Critical couplings of the tail 1/r⁶ + 2/r⁸ + 5/r¹⁰ outside a hard core in two dimensions, from Birman–Schwinger traces

In the continuum in two dimensions, H = −∇² − g v(r) (ħ = 1, mass ½), with v(r) = 1/r⁶ + 2/r⁸ + 5/r¹⁰ outside a hard core at r = 1, where the wavefunction vanishes. Bound states with |m| = 1 appear at couplings g₁ < g₂ < …. Bound the first two from the sums Tₙ = Σⱼ gⱼ⁻ⁿ, then repeat for |m| = 2 and for |m| = 3.

Bounds are rounded outwards (lower ones down, upper ones up). Percentages come from the printed numbers.

At zero energy the decaying radial function is f/r, with f″ − f′/r = −g v f and f(∞) = 1. It fits the core when the Jost function D(g) = f(1) vanishes. In f = Σ(−g)ⁿfₙ, with f₀ = 1, the step from v fₙ to fₙ₊₁ turns r^(−p) into r^(2−p)/((p − 2)p). With D = Σ(−g)ⁿdₙ:

v f₀ = 1/r⁶ + 2/r⁸ + 5/r¹⁰
f₁ = 1/(24r⁴) + 1/(24r⁶) + 1/(16r⁸)
d₁ = 1/24 + 1/24 + 1/16 = 7/48 ≈ 0.1458333
v f₁ = 1/(24r¹⁰) + 1/(8r¹²) + 17/(48r¹⁴) + 1/(3r¹⁶) + 5/(16r¹⁸)
f₂ = 1/(1920r⁸) + 1/(960r¹⁰) + 17/(8064r¹²) + 1/(672r¹⁴) + 5/(4608r¹⁶)
d₂ = 1/1920 + 1/960 + 17/8064 + 1/672 + 5/4608 = 1007/161280 ≈ 0.006243800
v f₂ = 1/(1920r¹⁴) + 1/(480r¹⁶) + 137/(20160r¹⁸) + 11/(1008r²⁰) + 157/(10752r²²) + 155/(16128r²⁴) + 25/(4608r²⁶)
f₃ = 1/(322560r¹²) + 1/(107520r¹⁴) + 137/(5806080r¹⁶) + 11/(362880r¹⁸) + 157/(4730880r²⁰) + 155/(8515584r²²) + 25/(2875392r²⁴)
d₃ = 419759/3321077760 ≈ 0.0001263924
d₄ ≈ 1.487693×10⁻⁶, d₅ ≈ 1.144201×10⁻⁸, d₆ ≈ 6.198969×10⁻¹¹

Decimals are shown rounded, and later steps use unrounded values. D is the determinant Π(1 − g/gⱼ) of a positive kernel, so T₁ = d₁, T₂ = d₁T₁ − 2d₂, and so on by Newton's identities:

T₂ = 49/2304 − 1007/80640 = 59/6720 ≈ 0.008779762
T₃ = 59/46080 − 1007/1105920 + 419759/1107025920 = 51823/69189120 ≈ 0.0007490050
T₄ ≈ 0.000109229903 − 0.000054819074 + 0.000018432225 − 5.950773×10⁻⁶ ≈ 0.00006689228
T₅ ≈ 6.028437×10⁻⁶, T₆ ≈ 5.443887×10⁻⁷

Positivity means Tₙ^(−1/n) < g₁ < Tₙ₋₁/Tₙ. By Bonferroni's inequalities, the first zero of D cut off at order n is a lower bound for odd n and an upper one for even n. A validated node count gives 11.066976 < g₁ < 11.066977, and brackets give each printed bound's relative error, from the middle of that interval.

n | Tₙ^(−1/n) | Tₙ₋₁/Tₙ | zero at order n
1 | 6.8 (39%) | none | 6.8 (39%)
2 | 10.67 (3.6%) | 16.7 (51%) | none
3 | 11.011 (0.51%) | 11.73 (6.0%) | 10.69 (3.4%)
4 | 11.0574 (0.087%) | 11.20 (1.2%) | 11.106 (0.35%)
5 | 11.0651 (0.017%) | 11.097 (0.27%) | 11.0646 (0.021%)
6 | 11.06662 (0.0032%) | 11.0738 (0.062%) | 11.06709 (0.0010%)

Four traces also define a 2×2 Ritz problem, (T₁ − gT₂)(T₃ − gT₄) = (T₂ − gT₃)², or g² − 120.9232g + 1222.746 = 0. Its roots G₁ ≈ 11.1376 and G₂ ≈ 109.79 give g₁ ≤ 11.138, 1.9 times closer than T₃/T₄, and g₂ ≤ 109.8. Taking G₂⁻⁴ ≈ 6.88×10⁻⁹ out of T₄ raises that trace's bound from 11.05747 to g₁ ≥ 11.05776, which removes 3.1% of its error. Taking G₁⁻² ≈ 0.0080615 out of T₂ gives g₂ ≥ 37.3, which is 19% below the node count's g₂ ≈ 46.169.

For |m| = 2, the divisor is (p − 2)(p + 2):
v f₀ = 1/r⁶ + 2/r⁸ + 5/r¹⁰
f₁ = 1/(32r⁴) + 1/(30r⁶) + 5/(96r⁸)
d₁ = 1/32 + 1/30 + 5/96 = 7/60 ≈ 0.1166667
v f₁ = 1/(32r¹⁰) + 23/(240r¹²) + 11/(40r¹⁴) + 13/(48r¹⁶) + 25/(96r¹⁸)
f₂ = 1/(3072r⁸) + 23/(33600r¹⁰) + 11/(7680r¹²) + 13/(12096r¹⁴) + 5/(6144r¹⁶)
d₂ = 1/3072 + 23/33600 + 11/7680 + 13/12096 + 5/6144 = 5987/1382400 ≈ 0.004330874
d₃ ≈ 0.00007881475, d₄ ≈ 8.516310×10⁻⁷
T₂ = 49/3600 − 5987/691200 = 3421/691200 ≈ 0.004949363
T₃ = 23947/41472000 − 41909/82944000 + 549674833/2324754432000 ≈ 0.0003086014
T₄ ≈ 0.000036003494 − 0.000021435069 + 9.195054×10⁻⁶ − 3.406524×10⁻⁶ ≈ 0.00002035696
Then g² − 153.5736g + 2084.972 = 0, so 14.887 ≤ g₁ ≤ 15.06 and, from T₂, 43.2 ≤ g₂ ≤ 138.6.

For |m| = 3, the divisor is (p − 2)(p + 4):
v f₀ = 1/r⁶ + 2/r⁸ + 5/r¹⁰
f₁ = 1/(40r⁴) + 1/(36r⁶) + 5/(112r⁸)
d₁ = 1/40 + 1/36 + 5/112 = 491/5040 ≈ 0.09742063
v f₁ = 1/(40r¹⁰) + 7/(90r¹²) + 227/(1008r¹⁴) + 115/(504r¹⁶) + 25/(112r¹⁸)
f₂ = 1/(4480r⁸) + 7/(14400r¹⁰) + 227/(217728r¹²) + 23/(28224r¹⁴) + 25/(39424r¹⁶)
d₂ = 1/4480 + 7/14400 + 227/217728 + 23/28224 + 25/39424 ≈ 0.003200951
d₃ ≈ 0.00005305357, d₄ ≈ 5.311638×10⁻⁷
T₂ = 241081/25401600 − 5366413/838252800 = 129463/41912640 ≈ 0.003088877
T₃ ≈ 0.0003009204 − 0.0003118387 + 0.0001591607 ≈ 0.0001482424
T₄ ≈ 0.000014441865 − 9.887346×10⁻⁶ + 5.168512×10⁻⁶ − 2.124655×10⁻⁶ ≈ 7.598376×10⁻⁶
Then g² − 188.8975g + 3278.824 = 0, so 19.047 ≤ g₁ ≤ 19.34 and, from T₂, 49.1 ≤ g₂ ≤ 170.

In these two cases node counts give g₁ ≈ 14.909 and 19.088, and g₂ ≈ 54.807 and 63.620, so g₂/g₁ goes from 4.17 to 3.68 and 3.33. Bargmann's 1/T₁ now falls short of g₁ by 43% and 46%, and T₂^(−1/2) by 4.7% and 5.7%. Since 19.34 < 37.3, the first |m| = 3 level binds before the second |m| = 1 level.